Zero-point isotope shift between ³⁵Cl₂ and ³⁵Cl³⁷Cl

The ¹Σ⁺ state of ³⁵Cl₂, not rotating, is modelled in cm⁻¹ on the whole line by

H = −2.7864 d²/dx² + V, V = 26770y² + 700y³ − 500y⁵, y = 1 − e⁻ˣ < 1.

Here x = 1.7(r − 2.009) for a bond length r in Å, and the reduced mass 17.4844 u gives the kinetic coefficient K = 2.7864. V was fitted to CCSD(T)/def2-TZVPP energies from 1.80 to 2.34 Å (rms error 2 cm⁻¹ about its unrounded minimum) and made to keep a single well outside that range; the rounded numbers define H.

For ³⁵Cl³⁷Cl (reduced mass 17.9698 u) V is the same and K = 2.71113. With E(K) the lowest eigenvalue, bound Δ = E(2.7864) − E(2.71113), and the rms spread of r in ³⁵Cl₂. All claims are about this model, not about experiment.

Bounds, including derived ones and any figure marked "at least", are rounded outwards (lower ones down, upper ones up). Percentages of Δ come from the printed bounds, and ⟨V⟩ is the printed upper bound less the kinetic energy.

Sturm's theorem gives V ≥ 26462(y + 0.00014)² − 0.05, a Morse curve, so at each K used below

E(K) ≥ 1.00014√(26462K) − K/4 − 0.05.

This is 270.83 for ³⁵Cl₂ and 267.15 for ³⁵Cl³⁷Cl. The state exp(−px − be⁻ˣ) has kinetic energy Kp/2. For ³⁵Cl₂, p = 97.52 and b = 98 give 135.864864 and ⟨V⟩ ≈ 136.571283, so E ≤ 272.436147, with energy variance 0.3629. For ³⁵Cl³⁷Cl, p = 98.92 and b = 99.4 give 134.092490 and ⟨V⟩ ≈ 134.647882, so E ≤ 268.740372, with energy variance 0.3856. From V ≥ 26400y², the next levels are at least 807.3 and 796.4. Temple's inequality subtracts 0.3629/534.86 and 0.3856/527.66, leaving the lower bounds 272.435467 and 268.739640.

Subtracting gives 2.0 ≤ Δ ≤ 5.3 with the Morse bound. But H is linear in K, so E(K) is concave, and the slope Δ/0.07527 lies between those of chords reaching a distance h further out on either side, to fictitious masses. Errors in E are then multiplied by 0.07527/h, while curvature costs more as h grows. With h = 0.4, the Morse formula gives E(3.1864) ≥ 289.57 and E(2.31113) ≥ 246.7, so

(289.57 − 272.436147)/0.4 ≤ Δ/0.07527 ≤ (268.740372 − 246.7)/0.4, or 3.22 ≤ Δ ≤ 4.15.

The table repeats this with three grades of bound on E, each also calculated at the fictitious masses. The last multiplies the trial state by a sextic in y (6 ms per mass), which gives [272.4359234, 272.4359235] and [268.7401353, 268.7401354] for the two real ones.

Δ from | Morse | Temple | Temple, 7 functions
subtraction | [2.0, 5.3] | [3.6950, 3.6966] | [3.6957880, 3.6957882]
h = 1 | [3.24, 4.25] | [3.38, 4.15] | [3.38, 4.15]
h = 0.4 | [3.22, 4.15] | [3.54, 3.88] | [3.54, 3.88]
h = 0.1 | [2.4, 5.0] | [3.63, 3.76] | [3.63, 3.76]
h = 0.03 | [−0.4, 7.8] | [3.658, 3.734] | [3.660, 3.732]
h = 0.005 | [−21, 28] | [3.656, 3.735] | [3.668, 3.724]

With the Morse bound, chords at h = 0.4 narrow the width from 89% of Δ to 25%. With Temple's, subtraction (0.043% of Δ) beats the best chords (2.1%, at h = 0.03). With 7 functions, subtraction (5.4×10⁻⁶% of Δ) beats the best chords (1.5%, at h = 0.005). The table's best ends give 3.6957880 ≤ Δ ≤ 3.6957882 cm⁻¹. The harmonic rule √26770·(√2.7864 − √2.71113) = 3.714133 is too high by at least 0.018; less the Morse term 0.07527/4 it is 3.695316, too low by at least 0.00047.

The slope dE/dK is ⟨−d²/dx²⟩. Chords to K = 2.7864 ± 0.003, with 11 functions, put it between 48.7517 and 48.7781, so Heisenberg's inequality gives Var x ≥ 1/(4·48.7781). In the other direction, the sum rule Σₙ(Eₙ − E₀)|x₀ₙ|² = 2.7864 gives Var x ≤ 2.7864/(E₁ − E₀). From V ≥ 26500(y + 0.0007)² − 2, E₂ ≥ 1340, and Lehmann's method with 10 functions proves E₁ − E₀ ≥ 540.865. Dividing by the scale 1.7 Å⁻¹, the rms spread of r in ³⁵Cl₂ lies in [4.211, 4.223] pm. A grid solution has 4.217 pm, with 0.49% of the sum rule beyond n = 1 (both uncertified). The harmonic value 4.20131 pm is too low by at least 0.0096 pm.

Gaps and ratios use the printed bounds unless stated. Intermediate decimals and uncertified values are each rounded from full precision.